Temple and Schur bounds for Mn₄ as a square

All 4 sites are Mn³⁺ (s = 2). H = Σ J Sᵢ·Sⱼ over 4 bonds (model values, cm⁻¹):
J = 6 on 1–2, 2–3, 3–4
J = 5 on 1–4
Bound E(S), the lowest energy of total spin S, and find the ground state's spin.

Bounds are rounded outwards (lower ones down, upper ones up), and the squared elements w and the terms of Schur's sum are rounded up. Errors and differences come from the printed numbers.

With S(…) summing spins, H is H₀ = 6 S(1,3)·S(2,4) plus V = −S₁·S₄. If S(1,3) and S(2,4) have spins a and b, H₀ has Kambe's levels ε = −3 a(a+1) − 3 b(b+1) + 3 S(S+1). Also −S₁·S₄ ≥ −2×2 = −4.

By Weyl, a sector's nth level is at least its nth ε − 4; ρ is this bound for n = 2. Its first Kambe state has ⟨H⟩ = η ≥ E, where each bond of V adds J × projection factors × the dot product of the groups it joins. V's squared elements w to other states follow from 6j symbols, and only nonzero ones are listed. Temple gives E ≥ η − Σw/(ρ − η) if η < ρ. The Schur complement gives E ≥ L if L < ρ and Σ w/(ε − 4 − L) ≤ η − L.

S = 0, 5 multiplets: (a, b) = (4, 4) at ε = −120, (3, 3) at −72, (2, 2) at −36, (1, 1) at −12, …
  η = −120 − 1×(1/2)×(1/2)×(−20) = −115, and ρ = −76.
  To (3, 3) at −72: w < 1.286
  Temple: E ≥ −115 − 1.286/39 ≥ −115.0330.
  Schur: L = −115.033 works, as 1.286/39.033 ≤ 0.03295 ≤ 0.033.

S = 1, 12 multiplets: (a, b) = (4, 4) at ε = −114, (3, 4) at −90, (4, 3) at −90, (3, 3) at −66, …
  η = −114 − 1×(1/2)×(1/2)×(−19) = −109.25, and ρ = −94.
  To (3, 4) at −90: w = 5/16 = 0.3125
  To (4, 3) at −90: w = 5/16 = 0.3125
  To (3, 3) at −66: w < 1.206
  Temple: E ≥ −109.25 − 1.831/15.25 ≥ −109.3701.
  Schur: L = −109.3215 works, as 0.3125/15.3215 + 0.3125/15.3215 + 1.206/39.3215 ≤ 0.0204 + 0.0204 + 0.03068 = 0.07148 ≤ 0.0715.

Diagonalization certifies −115.027965 ≤ E(0) ≤ −115.027964. Errors from that upper end, relative to η − E ≈ −115 + 115.027964 = 0.027964, with Schur and Ritz keeping the lowest Kambe states exactly:
  Weyl: ≥ −124 (32084%)
  Temple: ≥ −115.0330 (18%)
  1 state: ≥ −115.033 (18%), ≤ −115 (100%)
  2 states: ≥ −115.027967 (0.011%), ≤ −115.027933 (0.11%)

For other spins Weyl gives E(2) ≥ −106 from (4, 4), E(3) ≥ −88 from (4, 4), E(4) ≥ −64 from (4, 4), and no less for the rest. So S = 0 is lowest, by between −109.3215 + 115.027964 = 5.706464 and −109.25 + 115.027965 = 5.777965 cm⁻¹.